7 repelling beads joined by 11 springs

Classical beads a to g move in three dimensions. Each of the springs ab, ad, bc, bd, be, bf, cd, cf, de, ef, fg has the energy r²/2, and each of the 21 pairs of beads adds 1/r, r being their distance. Springs can cross. Enclose the lowest energy E₀.

Bounds are rounded outwards (lower ones down, upper ones up), the best c down, and energies in other dimensions up. Gaps come from the printed bounds.

For any w > 0, 1/r ≥ m(w) − wr²/2 with m = (3/2)w^(1/3), and equality at w = 1/r³. Giving each pair a weight w leaves Σ m(w) plus a quadratic form in the positions, with the matrix Ω = L − L(w), where L is the springs' graph Laplacian and L(w) that of the weights. So Ω ⪰ 0 proves E₀ ≥ Σ m(w).

Equal weights. The degrees are 2, 5, 3, 4, 3, 4, 1, and det(λ − L) = λ(λ − 3)(λ⁵ − 19λ⁴ + 134λ³ − 426λ² + 583λ − 259). Its lowest nonzero root, 0.8353, must cover the eigenvalue 7w of L(w), so w = 0.1193 (rounded down) and E₀ ≥ 15.50.

Paths. There are 11, 8, 2 pairs at graph distances D = 1, 2, 3. Try w = c/D³. By Cauchy–Schwarz a pair's r² is at most D times the sum of r² along a shortest path, so it loads each spring there by c/D², shared equally among such paths. The loads, divided by c, are
fg: 1 + 3/4 + 2/9 = 1.9722
bf: 1 + (7/3)/4 + (4/3)/9 = 1.7315
ab: 1 + 2/4 + 1/9 = 1.6111
cf ef: 1 + (5/3)/4 + (1/3)/9 = 1.4537
cd de: 1 + (7/6)/4 + (1/3)/9 = 1.3287
ad: 1 + 1/4 = 1.25
bc be: 1 + (5/6)/4 = 1.2083
bd: 1 + (1/3)/4 + (1/3)/9 = 1.1204
Loads up to 1 keep Ω ⪰ 0, so c ≈ 0.5070. The unrounded c gives m ≈ 1.1961, 0.5981, 0.3987 and E₀ ≥ 18.73. Testing Ω directly allows c = 0.6083, for 19.91.

Free weights. E is convex in the Gram matrix of the beads, so its minimum in 6 dimensions is easy to find, and its unrounded distances give the best w, here rounded down.
pairs | D | r | w | m
ab | 1 | 1.223 | 0.546 | 1.22600
ad | 1 | 1.091 | 0.769 | 1.37425
bc be | 1 | 1.034 | 0.904 | 1.45038
bd | 1 | 0.931 | 1.24 | 1.61151
bf | 1 | 1.212 | 0.562 | 1.23786
cd de | 1 | 1.172 | 0.621 | 1.27974
cf ef | 1 | 1.172 | 0.621 | 1.27974
fg | 1 | 1.292 | 0.463 | 1.16043
ac ae | 2 | 1.889 | 0.148 | 0.79344
af | 2 | 2.430 | 0.0696 | 0.61701
bg | 2 | 2.459 | 0.0672 | 0.60984
ce | 2 | 1.475 | 0.311 | 1.01628
cg eg | 2 | 2.306 | 0.0815 | 0.65034
df | 2 | 1.802 | 0.17 | 0.83095
ag | 3 | 3.681 | 0.02 | 0.40716
dg | 3 | 3.090 | 0.0338 | 0.48499
Ω has the diagonal 0.299, 0.777, 0.314, 0.545, 0.314, 1.493, 0.253, and exact elimination finds only the positive pivots 0.299, 0.09, 0.05, 0.03, 0.004, 0.004. So E₀ ≥ 21.4835. Weights of 14 digits (<0.01 s) give 21.489131, and with the best of 150 descents in 3D,
21.489131 ≤ E₀ ≤ 21.489132.

Relative to the upper bound, the gap is 28% with equal weights, 13% with paths, 7.3% with the best c and under 0.0001% with free weights. The relaxed optimum spans 3 dimensions (numerically), with Σx² = 8.54, 1.09, 0.742 along its principal axes. The best energies found in 1D (24.3496) and in 2D (21.8412) obey the same bound.